A trapped particle with a non-parabolic dispersion

(a) A particle in three dimensions has the energy K + r², with ħ = 1 and K = 2p⁴ − 9p², where p is the size of its momentum. Enclose its lowest level, written E₀.
(b) Enclose its lowest level with angular momentum ℓ = 2, written E₀. The rest is as in (a).
(c) Enclose its lowest level with angular momentum ℓ = 3, written E₀. The rest is as in (a).

Bounds are rounded outwards (lower ones down, upper ones up). Gaps and percentages come from the rounded numbers as printed.

(a) In momentum space the trap acts as the kinetic energy and K as the potential. Renaming p as r gives H = −∇² + V. Here V = 2r⁴ − 9r². The ground state has no node, so work among radial states. Here ∇²ψ = ψ″ + 2ψ′/r, with weight r².

For real W(r), integrating ‖ψ′ + Wψ‖² by parts gives H = A†A + U, with A = d/dr + W and U = V + div W − W², where div W = W′ + 2W/r (it is enough to treat ψ that vanish near r = 0). As A†A ≥ 0, E₀ ≥ inf U, and a number lies under U if the difference can be written with no negative term.

With W = ar², U = (2 − a²)r⁴ − 9r² + 4ar, and inf U is largest near a = 0.530. For W = r²/2,
  div W = 2r and W² = r⁴/4
  U = 7r⁴/4 − 9r² + 2r
  U + 43/5 = 7r⁴/4 − 9r² + 2r + 43/5 = r(r − 3/2)²(7r/4 + 21/4) + (45/16)(r − 157/90)² + 119/2880 ≥ 0
so E₀ ≥ −43/5 = −8.6.

With W = br² + ar, U = (2 − b²)r⁴ − 2abr³ − (a² + 9)r² + 4br + 3a, and inf U is largest near a = −1.45 and b = 1.41. For W = 4r²/3 − 4r/3,
  div W = 16r/3 − 4 and W² = 16r⁴/9 − 32r³/9 + 16r²/9
  U = 2r⁴/9 + 32r³/9 − 97r²/9 + 16r/3 − 4
  U + 57/8 = 2r⁴/9 + 32r³/9 − 97r²/9 + 16r/3 + 25/8 = (r − 3/2)²(2r²/9 + 38r/9 + 25/18) ≥ 0
so E₀ ≥ −57/8 > −7.13.

Upper bound. The mean energy of any trial state is at least E₀. Take ψ = φ = r³ e^(−r²), so that ψ′/φ = 3/r − 2r. Averaging over the normalized φ², ⟨rⁿ⁺²⟩/⟨rⁿ⟩ = (n + 9)/4, so ⟨1/r²⟩ = 4/7, ⟨r²⟩ = 9/4 and ⟨r⁴⟩ = 99/16. Then
  kinetic = ⟨4r² − 12 + 9/r²⟩ = 9 − 12 + 36/7 = 15/7
  potential = ⟨2r⁴ − 9r²⟩ = 99/8 − 81/4 = −63/8
and E₀ ≤ 15/7 − 63/8 = −321/56 < −5.73.

So −7.13 ≤ E₀ ≤ −5.73, a gap of 35% of the zero-point energy (4.03). Numerically (uncertified) E₀ ≈ −6.100. On the same scale the lower bounds −8.60 and −7.13 miss it by 62% and 26%, and the upper by 9.2%.

(b) Here V = 2r⁴ − 9r². Writing ψ = r²Yf(r), with Y a spherical harmonic, makes f a radial function in 7 dimensions, with ∇²f = f″ + 6f′/r and weight r⁶.

For real W(r), integrating ‖f′ + Wf‖² by parts gives H = A†A + U, with A = d/dr + W and U = V + div W − W², where div W = W′ + 6W/r (it is enough to treat f that vanish near r = 0).

With W = ar², U = (2 − a²)r⁴ − 9r² + 8ar, and inf U is largest near a = 0.867. For W = 4r²/5,
  div W = 32r/5 and W² = 16r⁴/25
  U = 34r⁴/25 − 9r² + 32r/5
  U + 4 = 34r⁴/25 − 9r² + 32r/5 + 4 = r(r − 13/8)²(34r/25 + 221/50) + (1419/800)(r − 3/2)² + 159r/3200 + 29/3200 ≥ 0
so E₀ ≥ −4.

With W = br² + ar, U = (2 − b²)r⁴ − 2abr³ − (a² + 9)r² + 8br + 7a, and inf U is largest near a = −0.476 and b = 1.15. For W = 11r²/10 − 2r/5,
  div W = 44r/5 − 14/5 and W² = 121r⁴/100 − 22r³/25 + 4r²/25
  U = 79r⁴/100 + 22r³/25 − 229r²/25 + 44r/5 − 14/5
  U + 69/20 = (r − 5/3)²(79r²/100 + 527r/150 + 163/3825) + (961/3060)(r − 121/93)² ≥ 0
so E₀ ≥ −69/20 = −3.45.

Upper bound. Take f = φ = r^(5/2) e^(−5r²/4), so that f′/φ = 5/(2r) − 5r/2. Averaging over the normalized φ², ⟨rⁿ⁺²⟩/⟨rⁿ⟩ = (n + 12)/5, so ⟨1/r²⟩ = 1/2, ⟨r²⟩ = 12/5 and ⟨r⁴⟩ = 168/25. Then
  kinetic = ⟨25r²/4 − 25/2 + 25/(4r²)⟩ = 15 − 25/2 + 25/8 = 45/8
  potential = ⟨2r⁴ − 9r²⟩ = 336/25 − 108/5 = −204/25
and E₀ ≤ 45/8 − 204/25 = −507/200 < −2.53.

So −3.45 ≤ E₀ ≤ −2.53, a gap of 12% of the height above the bottom of the well (7.47). Numerically (uncertified) E₀ ≈ −2.653. On the same scale the lower bounds −4.00 and −3.45 miss it by 18% and 11%, and the upper by 1.6%.

(c) Here V = 2r⁴ − 9r². Writing ψ = r³Yf(r), with Y a spherical harmonic, makes f a radial function in 9 dimensions, with ∇²f = f″ + 8f′/r and weight r⁸.

For real W(r), integrating ‖f′ + Wf‖² by parts gives H = A†A + U, with A = d/dr + W and U = V + div W − W², where div W = W′ + 8W/r (it is enough to treat f that vanish near r = 0).

With W = ar², U = (2 − a²)r⁴ − 9r² + 10ar, and inf U is largest near a = 0.980. For W = r²,
  div W = 10r and W² = r⁴
  U = r⁴ − 9r² + 10r
  U + 3/4 = r⁴ − 9r² + 10r + 3/4 = r(r − 7/4)²(r + 7/2) + (3/16)(r − 2)² + r/32 ≥ 0
so E₀ ≥ −3/4 = −0.75.

Upper bound. Take f = φ = r^(7/2) e^(−3r²/2), so that f′/φ = 7/(2r) − 3r. Averaging over the normalized φ², ⟨rⁿ⁺²⟩/⟨rⁿ⟩ = (n + 16)/6, so ⟨1/r²⟩ = 3/7, ⟨r²⟩ = 8/3 and ⟨r⁴⟩ = 8. Then
  kinetic = ⟨9r² − 21 + 49/(4r²)⟩ = 24 − 21 + 21/4 = 33/4
  potential = ⟨2r⁴ − 9r²⟩ = 16 − 24 = −8
and E₀ ≤ 33/4 − 8 = 1/4 = 0.25.

So −0.75 ≤ E₀ ≤ 0.25, a gap of 9.7% of the height above the bottom of the well (10.3). Numerically (uncertified) E₀ ≈ 0.143. On the same scale the lower bound misses it by 8.7%, and the upper by 1.0%.